Extended Bose–Hubbard model on the diamond chain at filling 1

Each site of the infinite diamond chain (each hub A is linked to the next through two B sites, which share a rung) holds any number of bosons, n = b†b. An A site (1/3 of all) has 4 side bonds, and a B site has 2 side bonds and 1 rung bond.
H = −Σ_side K_ij − Σ_rung K_ij + (2/3) Σ_side n_i n_j + (2/3) Σ_rung n_i n_j + Σ u_i, with K_ij = b_i†b_j + h.c. and u = (3/2)n(n − 1).
Bound e, the lowest energy per site at mean density ⟨n⟩ = 1.

Bounds and percentage ranges are rounded outwards (lower ends down, upper ends up). Gaps and other percentages come from the printed numbers.

Anderson's bound writes H as a sum of overlapping cluster Hamiltonians h, each at least its lowest level. A chemical potential handles the density: replacing u by v = u − n shifts e by −1. Each h conserves N = Σ n, so small N can be diagonalized (levels at or near the minimum are rounded down, to certified floors). For the tail of large N, h is bounded by a sum of one-site floors, since ±K_ij ≤ n_i + n_j, and n_i n_j ≥ 0.
A side bond, from A to B, has h = −K₁₂ + (2/3)n₁n₂ + ¼v₁ + (1/3)v₂. On |0, 2⟩, |1, 1⟩, |2, 0⟩ it is [1/3, −√2, 0; −√2, 1/12, −√2; 0, −√2, 1/4]. For N = 0…6 the lowest levels are 0, −1.293, −1.8157, −1.579, −0.588, 1.151, 3.637. For whole n the floor is 0.375n² − 1.625n ≥ n − 4.5 on A and 0.5n² − (11/6)n ≥ n − 4 on B, so h ≥ N − 8.5, which is at least −1.5 from N = 7 on.
A rung bond has h = −K₁₂ + (2/3)n₁n₂ + (1/3)(v₁ + v₂). On |1, 1⟩, |2, 0⟩ (symmetrized) it is [0, −2; −2, 1/3]. For N = 0…6 the lowest levels are 0, −1.333, −1.8403, −1.519, −0.369, 1.611, 4.421. For whole n the floor is 0.5n² − (11/6)n ≥ 2n − 22/3 on each end, so h ≥ 2N − 44/3, which is at least −0.6667 from N = 7 on.
So e ≥ 1 + 4/3 × (−1.8157) + 1/3 × (−1.8403) ≥ −2.035.

For the star of bonds around an A site, let h be 0.84u − 2.4n at the centre, plus the mean of 0.48u − 1.76n − 1.88K + (8/3)n n_centre over its 4 side neighbours. For N = 0…8 the lowest levels are 0, −2.778, −3.865, −4.251, −4.3769, −4.3774, −4.299, −4.156, −3.951, and none is below −3.682 from there to N = 27. For whole n the floor is 1.26n² − 5.54n ≥ 1.23n − 8.97 on the centre and 0.18n² − 1.09n ≥ 1.23n − 7.44 on each of 4 tips, so h ≥ 1.23N − 38.73, which is at least −4.29 from N = 28 on.
For the star of bonds around a B site, let h be 0.6u + 0.02n at the centre, plus the mean of 0.08u + 0.67n − 1.06K over its 2 side neighbours, plus 0.16u − 0.2n − 0.5K + (1/3)n n_centre for its rung neighbour. For N = 0…7 the lowest levels are 0, −0.844, −1.27, −1.488, −1.578, −1.571, −1.483, −1.32, and none is below −1.089 from there to N = 14. For whole n the floor is 0.9n² − 2.44n ≥ 0.3n − 1.88 on the centre, 0.06n² − 0.255n ≥ 0.3n − 1.275 on each of 2 tips and 0.24n² − 0.94n ≥ 0.3n − 1.56 on one tip, so h ≥ 0.3N − 5.99, which is at least −1.49 from N = 15 on.
The stars add up to H with u replaced by u − 1.06n, so e ≥ 1.06 + 1/3 × (−4.3774) + 2/3 × (−1.578) ≥ −1.452.

Trial states bound e from above. The best Gutzwiller product of one-site states that was found has probabilities P(0), P(1), … ≈ 0.266, 0.479, 0.215, 0.037, 0.003, <0.001, … with |⟨b⟩| = 0.99 on A, and 0.271, 0.503, 0.197, 0.027, 0.002, <0.001, … with |⟨b⟩| = 0.95 on B. From its unrounded amplitudes, on-site energy 0.919, neighbours' interaction 1.118 and hopping −3.119 give e ≤ −1.082. Products of clusters of 2 sites, holding 1/4 of the side bonds and 1/2 of the rung bonds, give −1.125. Matrix-product states of bond dimension 2, 4, 8 and 12 give −1.263, −1.300, −1.308 and −1.308.

In the table, a cluster's bonds first have equal weights within a class, each with its share of its ends. Then each u, n, K_ij and n_i n_j gets its own weight. The chemical potential is optimized for every entry. Sectors up to the listed N (lower for a row's smaller clusters) are certified one by one, on symmetric states, which hold the lowest level by Perron–Frobenius. A double star is a bond and every bond that touches it. A star's rim is the bonds among its tips. 'With all neighbours' adds every adjacent site, and all bonds among them. Gaps from the reweighted bounds to −1.308 are relative to T = 3.16, the size of the hopping energy in the matrix-product state.
clusters | sites | N ≤ | states in the largest sector | e ≥ (equal) | e ≥ (reweighted) | gap | seconds
bonds | 2, 2 | 24 | 25 | −2.034 | −2.034 | 23% | 0.2
triangles | 3 | 11 | 42 | −1.675 | −1.675 | 12% | 0.08
two triangles on one bond | 4 | 14 | 204 | −1.507 | −1.507 | 6.3% | 0.2
stars | 5, 4 | 27 | 1908 | −1.474 | −1.451 | 4.5% | 3
stars with their rims | 5, 4 | 22 | 2205 | −1.482 | −1.443 | 4.3% | 1
double stars | 6, 4 | 26 | 92288 | −1.455 | −1.390 | 2.6% | 130
triangles with all neighbours | 6 | 26 | 50064 | −1.423 | −1.390 | 2.6% | 37
bonds with all neighbours | 6, 4 | 26 | 50064 | −1.457 | −1.390 | 2.6% | 34

Once averaged over the lattice's symmetries, a state has the same ⟨n⟩, ⟨u⟩ and ⟨K⟩ throughout each class, and reweighting exploits that. The optimum of the equally weighted triangles with all neighbours has these uncertified averages:
part | averages | its best share of the class's u or K
α: 1 A site of degree 4 | ⟨n⟩ = 1.04, ⟨u⟩ = 1.02 | 0.95
β: 2 B sites of degree 3 | ⟨n⟩ = 0.98, ⟨u⟩ = 0.80 | 0.77
γ: 2 B sites of degree 2 | ⟨n⟩ = 0.98, ⟨u⟩ = 0.75 | 0.23
δ: 1 A site of degree 2 | ⟨n⟩ = 1.04, ⟨u⟩ = 0.93 | 0.05
2 side bonds α–β | ⟨K⟩ = 1.89 | 0.32
2 side bonds α–γ | ⟨K⟩ = 1.93 | 0.43
1 rung bond β–β | ⟨K⟩ = 1.88 | 0.85
2 side bonds β–δ | ⟨K⟩ = 1.97 | 0.25
1 rung bond γ–γ | ⟨K⟩ = 1.90 | 0.15
After reweighting, ⟨u⟩ = 1.00 on A sites, ⟨u⟩ = 0.79 on B sites, ⟨K⟩ = 1.93 on side bonds and ⟨K⟩ = 1.89 on rung bonds. Leaving the weights of n, of u or of the bonds unoptimized gives −1.390, −1.405 or −1.420. With all weights free, also making equivalent sites agree on every P(n) up to n = 4 adds nothing visible. At the reweighted optimum (−1.390) the 6-site cluster has N = 6. Thus −1.390 ≤ e ≤ −1.308, and the Gutzwiller bound is too high by 7.1% to 9.8% of T.

With the hopping scaled by s, using reweighted stars with their rims:
s | e ≥ | Gutzwiller e ≤ | its largest |⟨b⟩|
1/4 | 0.807 | 0.989 | 0.74
1/2 | 0.122 | 0.400 | 0.91
3/4 | −0.648 | −0.316 | 0.95
5/4 | −2.252 | −1.871 | 1.01
3/2 | −3.071 | −2.675 | 1.03
2 | −4.725 | −4.305 | 1.05
As e is concave in s, the true hopping energy at s = 1 is at least (−4.725 + 1.308)/1 = −3.417 and at most (−1.308 − 0.122)/0.5 = −2.86.